Which excitation classes a density-matrix bound needs: the H₁₀²⁺ prism at 1 Å, (8e, 10o)

The 10 protons form a pentagonal prism, whose edges all have the length 1 Å. H is the Coulomb Hamiltonian of 8 electrons in the 10 natural orbitals of a ¹A₁ CASSCF/cc-pVDZ solution. This finite model is defined by its integrals in double precision, and its lower bounds say nothing about the continuum.

Orbitals (C2v labels; main atomic weights):
1 (a₁): σ
2 (a₁): σ; H4/H5/H9/H10 1s 51%, H2/H7 1s 39%
3 (b₂): σ; H1/H3/H6/H8 1s 70%, H4/H5/H9/H10 1s 27%
4 (b₁): σ
5 (a₂): mixed; H1/H3/H6/H8 1s 70%, H4/H5/H9/H10 1s 27%
6 (b₁): mixed; H4/H5/H9/H10 1s 51%, H2/H7 1s 39%
7 (a₁): σ*; H1/H3/H6/H8 1s 49%, H2/H7 1s 38%
8 (b₂): σ*; H4/H5/H9/H10 1s 68%, H1/H3/H6/H8 1s 26%
9 (a₂): σ*; H4/H5/H9/H10 1s 70%, H1/H3/H6/H8 1s 27%
10 (b₁): σ*; H1/H3/H6/H8 1s 51%, H2/H7 1s 39%

The determinant Φ with occupations |2222000000⟩ lies at −4.2587 hartree. E is H's lowest singlet eigenvalue, in millihartree (mEh) from there, and −E will be called the correlation energy. If operators are sorted by whether each index is filled or empty in Φ, which classes tighten the lower bound?

Energy bounds are rounded outwards (lower ones down, upper ones up). The gaps and percentages that follow come from the printed numbers.

⟨H⟩ is linear in the one- and two-electron density matrices (the moments), so its minimum under conditions that every state obeys is a lower bound, here certified in interval arithmetic. The minimizing moments are called the optimum. With annihilators a, occupations n = a†a and their total N, ⟨B†B⟩ ≥ 0 for any linear combination B of monomials aa (D), a†a† (Q) or a†a (G). For aaa (T1) or a†aa (T2), the three-electron terms cancel in ⟨B†B + BB†⟩ ≥ 0. The moments are spin-invariant, and obey the sum rules ⟨X(N − 8)⟩ = ⟨XS_z⟩ = 0 for X = 1 or a†a.

Full CI (3,540 ¹A₁ functions) gives a state Ψ with the leading weights |2222000000⟩ 0.910, |2121011000⟩ 0.0078, |2121100100⟩ 0.0078, |2211010100⟩ 0.0078, |2211101000⟩ 0.0078, |2112110000⟩ 0.0063 and occupations 1.987, 1.946, 1.946, 1.934, 0.050, 0.050, 0.037, 0.037, 0.007, 0.007. Ψ proves E ≤ −139.488 and is numerically exact, so a lower bound's gap to that is its own slack. DQG gives E ≥ −191.4 in 0.4 s, a gap of 51.912 mEh, or 37% of the correlation energy.

Write o for an annihilator on the filled orbitals 1, 2, 3 and 4, and v for one on the empty 5, 6, 7, 8, 9 and 10. The column Φ has ⟨B†B⟩, or ⟨B†B + BB†⟩, in Φ for a monomial B on distinct spin orbitals. Moments are uncertified. Barring one class of monomials from the B of DQG gives:
class | monomials | Φ | E ≥ without it | factor on the gap
oo (D) | C(8,2) = 28 | 1 | −207.0 | ×1.30
ov (D) | 8×12 = 96 | 0 | −209.0 | ×1.34
vv (D) | C(12,2) = 66 | 0 | −208.9 | ×1.34
o†o† (Q) | C(8,2) = 28 | 0 | −196.2 | ×1.09
o†v† (Q) | 8×12 = 96 | 0 | −192.3 | ×1.02
v†v† (Q) | C(12,2) = 66 | 1 | −196.2 | ×1.09
o†o (G) | 8×8 = 64 | 0 | −251.8 | ×2.16
o†v (G) | 8×12 = 96 | 0 | −581 | ×8.51
v†o (G) | 12×8 = 96 | 1 | −502 | ×6.98
v†v (G) | 12×12 = 144 | 0 | −253.0 | ×2.19

Without ov, the optimum violates D, for example on orbitals 2, 3 [σ] and 7, 8 [σ*]. Take B₁ = a₈↑a₃↓ and B₂ = a₇↓a₂↑.
rounded mean of | Ψ | optimum
B₁†B₁ = n₃↓n₈↑ | 0.0145 | 0.0103
B₂†B₂ = n₂↑n₇↓ | 0.0145 | 0.0103
B₁†B₂ = a†₃↓a†₈↑a₇↓a₂↑ | −0.0066 | −0.0127
In the last column the cross term's size exceeds the Cauchy–Schwarz limit √(0.0103×0.0103) = 0.0103. For B = B₁ + B₂, ⟨B†B⟩ = 0.0103 + 0.0103 − 2×0.0127 = −0.0048, against 0.0158 in Ψ.

Without o†o†, the optimum violates Q, for example on orbitals 1 [σ] and 7, 8 [σ*]. Take B₁ = a†₇↑a†₇↓, B₂ = a†₈↑a†₈↓ and B₃ = a†₁↑a†₁↓.
rounded mean of | Ψ | optimum
B₁†B₁ = (1−n₇↑)(1−n₇↓) = 1 − n₇↑ − n₇↓ + n₇↑n₇↓ | 0.9695 | 0.9674
B₂†B₂ = (1−n₈↑)(1−n₈↓) = 1 − n₈↑ − n₈↓ + n₈↑n₈↓ | 0.9695 | 0.9674
B₃†B₃ = (1−n₁↑)(1−n₁↓) = 1 − n₁↑ − n₁↓ + n₁↑n₁↓ | 0.0017 | 0.0045
B₁†B₂ = a₇↓a₇↑a†₈↑a†₈↓ = a†₈↑a†₈↓a₇↓a₇↑ | 0.0051 | 0.0184
B₁†B₃ = a₇↓a₇↑a†₁↑a†₁↓ = a†₁↑a†₁↓a₇↓a₇↑ | −0.0199 | −0.0614
B₂†B₃ = a₈↓a₈↑a†₁↑a†₁↓ = a†₁↑a†₁↓a₈↓a₈↑ | −0.0199 | −0.0614
For B = B₁ + B₂ + 12B₃, the last column gives ⟨B†B⟩ = 0.9674 + 0.9674 + 144×0.0045 + 2×0.0184 − 24×0.0614 − 24×0.0614 = −0.3276, against 1.2388 in Ψ.

Without o†v, the optimum violates G, for example on orbitals 2, 3, 4 [σ], 6 [mixed] and 7, 8 [σ*]. Take B₁ = a†₈↑a₃↑, B₂ = a†₂↑a₇↑ and B₃ = a†₄↑a₆↑.
rounded mean of | Ψ | optimum
B₁†B₁ = n₃↑(1−n₈↑) = n₃↑ − n₃↑n₈↑ | 0.963 | 0.844
B₂†B₂ = (1−n₂↑)n₇↑ = n₇↑ − n₂↑n₇↑ | 0.009 | 0.101
B₃†B₃ = (1−n₄↑)n₆↑ = n₆↑ − n₄↑n₆↑ | 0.014 | 0.083
B₁†B₂ = a†₃↑a₈↑a†₂↑a₇↑ = a†₂↑a†₃↑a₈↑a₇↑ | 0.039 | 0.254
B₁†B₃ = a†₃↑a₈↑a†₄↑a₆↑ = −a†₃↑a†₄↑a₈↑a₆↑ | 0.028 | 0.182
B₂†B₃ = a†₇↑a₂↑a†₄↑a₆↑ = −a†₄↑a†₇↑a₆↑a₂↑ | 0.008 | −0.023
For B = B₁ − 2B₂ − 2B₃, the last column gives ⟨B†B⟩ = 0.844 + 4×0.101 + 4×0.083 − 4×0.254 − 4×0.182 − 8×0.023 = −0.348, against 0.851 in Ψ.

Now add one three-index class to DQG. An eigenvalue is the least value of a condition's mean square over B with coefficients of norm 1, here at the DQG optimum (– if above −10⁻⁵).
class | monomials | Φ | eigenvalue | E ≥ | gap closed
ooo (T1) | C(8,3) = 56 | 1 | – | −191.4 | 0%
oov (T1) | C(8,2)×12 = 336 | 0 | −0.0095 | −187.4 | 7.7%
ovv (T1) | 8×C(12,2) = 528 | 0 | −0.0069 | −183.2 | 16%
vvv (T1) | C(12,3) = 220 | 1 | – | −191.4 | 0%
o†oo (T2) | 8×C(8,2) = 224 | 0 | −0.0017 | −191.2 | 0.4%
o†ov (T2) | 8×8×12 = 768 | 0 | −0.013 | −182.7 | 17%
o†vv (T2) | 8×C(12,2) = 528 | 1 | – | −191.4 | 0%
v†oo (T2) | 12×C(8,2) = 336 | 1 | – | −191.4 | 0%
v†ov (T2) | 12×8×12 = 1152 | 0 | −0.013 | −181.7 | 19%
v†vv (T2) | 12×C(12,2) = 792 | 0 | −0.0028 | −190.3 | 2.1%

Within v†ov, the DQG optimum violates T2, for example on orbitals 3 [σ] and 5, 6 [mixed]. Take B₁ = a†₆↓a₅↑a₃↓ and B₂ = a†₆↑a₅↑a₃↑ (braces are anticommutators).
rounded mean of | Ψ | DQG
{B₁†, B₁} = n₃↓n₅↑(1−n₆↓) + (1−n₃↓)(1−n₅↑)n₆↓ = n₆↓ + n₃↓n₅↑ − n₃↓n₆↓ − n₅↑n₆↓ | 0.0164 | 0.0026
{B₂†, B₂} = n₃↑n₅↑(1−n₆↑) + (1−n₃↑)(1−n₅↑)n₆↑ | 0.0166 | 0.0024
{B₁†, B₂} = −[n₅↑ + (1−n₅↑)]a†₃↓a†₆↑a₆↓a₃↑ = −a†₃↓a†₆↑a₆↓a₃↑ | −0.0023 | −0.0060
In the last column the cross term's size exceeds the Cauchy–Schwarz limit √(0.0026×0.0024) = 0.0025. For B = B₁ + B₂, ⟨B†B + BB†⟩ = 0.0026 + 0.0024 − 2×0.0060 = −0.0070, against 0.0284 in Ψ. Alone, this 2×2 block gains next to nothing.

Two classes in the same B also bring their cross terms. The best six of the 21 pairs within T1 or T2:
pair | their separate shares | E ≥ | gap closed
o†vv with v†ov | 0% and 19% | −166.1 | 49%
oov with vvv | 7.7% and 0% | −169.8 | 42%
o†ov with v†oo | 17% and 0% | −171.4 | 39%
o†ov with v†vv | 17% and 2.1% | −173.9 | 34%
ovv with ooo | 16% and 0% | −174.9 | 32%
o†oo with v†ov | 0.4% and 19% | −175.6 | 30%

Across o†vv and v†ov, the DQG optimum violates T2, for example on orbitals 2, 4 [σ], 5, 6 [mixed] and 8 [σ*]. Take B₁ = a†₂↓a₆↑a₅↑ and B₂ = a†₈↓a₆↑a₄↑.
rounded mean of | Ψ | DQG
{B₁†, B₁} = (1−n₂↓)n₅↑n₆↑ + n₂↓(1−n₅↑)(1−n₆↑) = n₂↓ − n₂↓n₅↑ − n₂↓n₆↑ + n₅↑n₆↑ | 0.9400 | 0.9563
{B₂†, B₂} = n₄↑n₆↑(1−n₈↓) + (1−n₄↑)(1−n₆↑)n₈↓ | 0.0151 | 0.0022
{B₁†, B₂} = [n₆↑ + (1−n₆↑)]a†₅↑a†₈↓a₄↑a₂↓ = a†₅↑a†₈↓a₄↑a₂↓ | −0.0508 | −0.0699
In the last column the cross term's size exceeds the Cauchy–Schwarz limit √(0.9563×0.0022) = 0.0459. For B = B₁ + 10B₂, ⟨B†B + BB†⟩ = 0.9563 + 100×0.0022 − 20×0.0699 = −0.2217, against 1.4340 in Ψ. Alone, this 2×2 block gains next to nothing.

Across oov and vvv, the DQG optimum violates T1, for example on orbitals 4 [σ] and 5, 6 [mixed]. Take B₁ = a₆↓a₆↑a₅↑ and B₂ = a₅↑a₄↓a₄↑.
rounded mean of | Ψ | DQG
{B₁†, B₁} = n₅↑n₆↑n₆↓ + (1−n₅↑)(1−n₆↑)(1−n₆↓) = 1 − n₅↑ − n₆↑ − n₆↓ + n₅↑n₆↑ + n₅↑n₆↓ + n₆↑n₆↓ | 0.942 | 0.960
{B₂†, B₂} = n₄↑n₄↓n₅↑ + (1−n₄↑)(1−n₄↓)(1−n₅↑) | 0.018 | 0.004
{B₁†, B₂} = [n₅↑ + (1−n₅↑)]a†₆↑a†₆↓a₄↓a₄↑ = a†₆↑a†₆↓a₄↓a₄↑ | −0.075 | −0.096
In the last column the cross term's size exceeds the Cauchy–Schwarz limit √(0.960×0.004) = 0.062. For B = B₁ + 7B₂, ⟨B†B + BB†⟩ = 0.960 + 49×0.004 − 14×0.096 = −0.188, against 0.774 in Ψ. Alone, this 2×2 block gives E ≥ −191.2, closing 0.4% of the gap.

From the best pair, classes are added according to the eigenvalue that they expose at the last optimum.
added | eigenvalue | spin-adapted operators | E ≥ | gap over −E | DQG gap closed | seconds
o†vv, v†ov | −0.022 | 636 | −166.1 | 19% | 49% | 1.4
o†oo | −0.010 | 724 | −153.75 | 10% | 73% | 1.9
v†vv | −0.0018 | 1030 | −150.99 | 8.2% | 78% | 3.9
o†ov | −0.0013 | 1318 | −143.58 | 2.9% | 92% | 6.4
v†oo | −0.00014 | 1450 | −141.172 | 1.2% | 97% | 6.7
ooo, oov, ovv, vvv | not calculated | 1900 | −141.172 | 1.2% | 97% | 11

With 33% of the operators, o†vv and v†ov bring 50% of what all of T1 and T2 bring.